Ground state of a quantum graph with two independent loops and eight Dirichlet ends

The wires are AB, AL, BC, BD, CE, DK, EF, EG, FH, GJ, HI, HK, IL, AO, CO, DO, FO, GO, IO, KO, LO of length 1. On each, the Hamiltonian is −d²/dx². At an end marked O, ψ = 0. At the vertices A to L, ψ is continuous and its outgoing slopes add up to zero. Bound the lowest level λ₁.

Bounds are rounded outwards (lower ones down, upper ones up), and the tabulated energies are rounded up. Gaps come from the printed bounds.

The total length is 21, and cutting GJ would isolate a part from O, so rearrangement onto an interval with one free end gives λ₁ ≥ π²/1764 ≥ 0.00559.

The torsion function w solves −w″ = 1. Its vertex values, named after the vertices, obey Σ(own − neighbour's)/ℓ = Σℓ/2, summed over a vertex's wires, of lengths ℓ:

6A − 2B − 2L = 3
−2A + 6B − 2C − 2D = 3
−2B + 6C − 2E = 3
−2B + 6D − 2K = 3
−2C + 6E − 2F − 2G = 3
−2E + 6F − 2H = 3
−2E + 6G − 2J = 3
−2F + 6H − 2I − 2K = 3
−2H + 6I − 2L = 3
−2G + 2J = 1
−2D − 2H + 6K = 3
−2A − 2I + 6L = 3

So (A, B, C, D, E, F, G, H, I, J, K, L) = (987, 1307, 1160, 1027, 1426, 1160, 1211, 1307, 987, 1460, 1027, 907)/498.

wire | ℓ | w, with x from the first end | maximum | ∫w | ∫w²
AB | 1 | 329/166 + 569x/498 − x²/2 | 2.624 at B | 2.387 | 5.7314
AL | 1 | 329/166 + 169x/498 − x²/2 | 2.040 at x = 169/498 | 1.985 | 3.9435
BC | 1 | 1307/498 + 17x/83 − x²/2 | 2.645 at x = 17/83 | 2.560 | 6.5635
BD | 1 | 1307/498 − 31x/498 − x²/2 | 2.624 at B | 2.427 | 5.9166
CE | 1 | 580/249 + 515x/498 − x²/2 | 2.863 at E | 2.680 | 7.2061
DK | 1 | 1027/498 + x/2 − x²/2 | 2.187 at x = 1/2 | 2.146 | 4.6049
EF | 1 | 713/249 − 17x/498 − x²/2 | 2.863 at E | 2.680 | 7.2061
EG | 1 | 713/249 + 17x/249 − x²/2 | 2.866 at x = 17/249 | 2.731 | 7.4749
FH | 1 | 580/249 + 66x/83 − x²/2 | 2.645 at x = 66/83 | 2.560 | 6.5635
GJ | 1 | 1211/498 + x − x²/2 | 2.932 at J | 2.765 | 7.6678
HI | 1 | 1307/498 − 71x/498 − x²/2 | 2.624 at H | 2.387 | 5.7314
HK | 1 | 1307/498 − 31x/498 − x²/2 | 2.624 at H | 2.427 | 5.9166
IL | 1 | 329/166 + 169x/498 − x²/2 | 2.040 at x = 169/498 | 1.985 | 3.9435
AO | 1 | 329/166 − 123x/83 − x²/2 | 1.982 at A | 1.074 | 1.4828
CO | 1 | 580/249 − 911x/498 − x²/2 | 2.329 at C | 1.248 | 2.0110
DO | 1 | 1027/498 − 389x/249 − x²/2 | 2.062 at D | 1.114 | 1.5978
FO | 1 | 580/249 − 911x/498 − x²/2 | 2.329 at F | 1.248 | 2.0110
GO | 1 | 1211/498 − 481x/249 − x²/2 | 2.432 at G | 1.299 | 2.1821
IO | 1 | 329/166 − 123x/83 − x²/2 | 1.982 at I | 1.074 | 1.4828
KO | 1 | 1027/498 − 389x/249 − x²/2 | 2.062 at K | 1.114 | 1.5978
LO | 1 | 907/498 − 329x/249 − x²/2 | 1.821 at L | 0.994 | 1.2658

For a positive function, the least value of −w″/w is a lower bound (Barta), so λ₁ ≥ 1/max w ≥ 0.3410. As a trial state, w gives λ₁ ≤ ∫w/∫w² ≈ 40.885/92.101, at most 0.4440.

Grounding one more vertex (ψ = 0 there) gives a lowest level of at most λ₂. The new torsion function peaks at 2.829 for A, 2.663 for B, 2.372 for C, 2.808 for D, 2.098 for E, 2.372 for F, 2.414 for G, 2.663 for H, 2.829 for I, 2.529 for J, 2.808 for K and 2.867 for L. With E grounded it has A = 255/146, B = 303/146, C = 87/73, D = 261/146, F = 87/73, G = 1, H = 303/146, I = 255/146, J = 3/2, K = 261/146, L = 243/146 and peaks on BD and on HK, so Barta gives λ₂ ≥ 0.476.

The energy of w is 40.885/92.101 ≈ 0.44391, and its variance is 21/92.101 − 0.44391² ≈ 0.03095. Temple's bound is 0.44391 − 0.03095/(0.476 − 0.44391), which leaves nothing. Each further step solves −v″ = w and replaces w by v. The table gives its energy and variance, and Temple's bound both with λ₂ ≥ 0.476 and with λ₂ ≥ 0.707, which an exact count of levels proves.

step | upper | variance | lower, with 0.476 | with 0.707 | smaller gap/upper | time so far
1 | 0.44391 | 0.03095 | no bound | 0.3262 | 27% | <1 ms
2 | 0.43652 | 0.000817 | 0.4158 | 0.4334 | 0.71% | 3 ms
3 | 0.434946 | 0.0002524 | 0.42879 | 0.43401 | 0.22% | 6 ms
4 | 0.43439 | 9.16×10⁻⁵ | 0.43218 | 0.43405 | 0.078% | 9 ms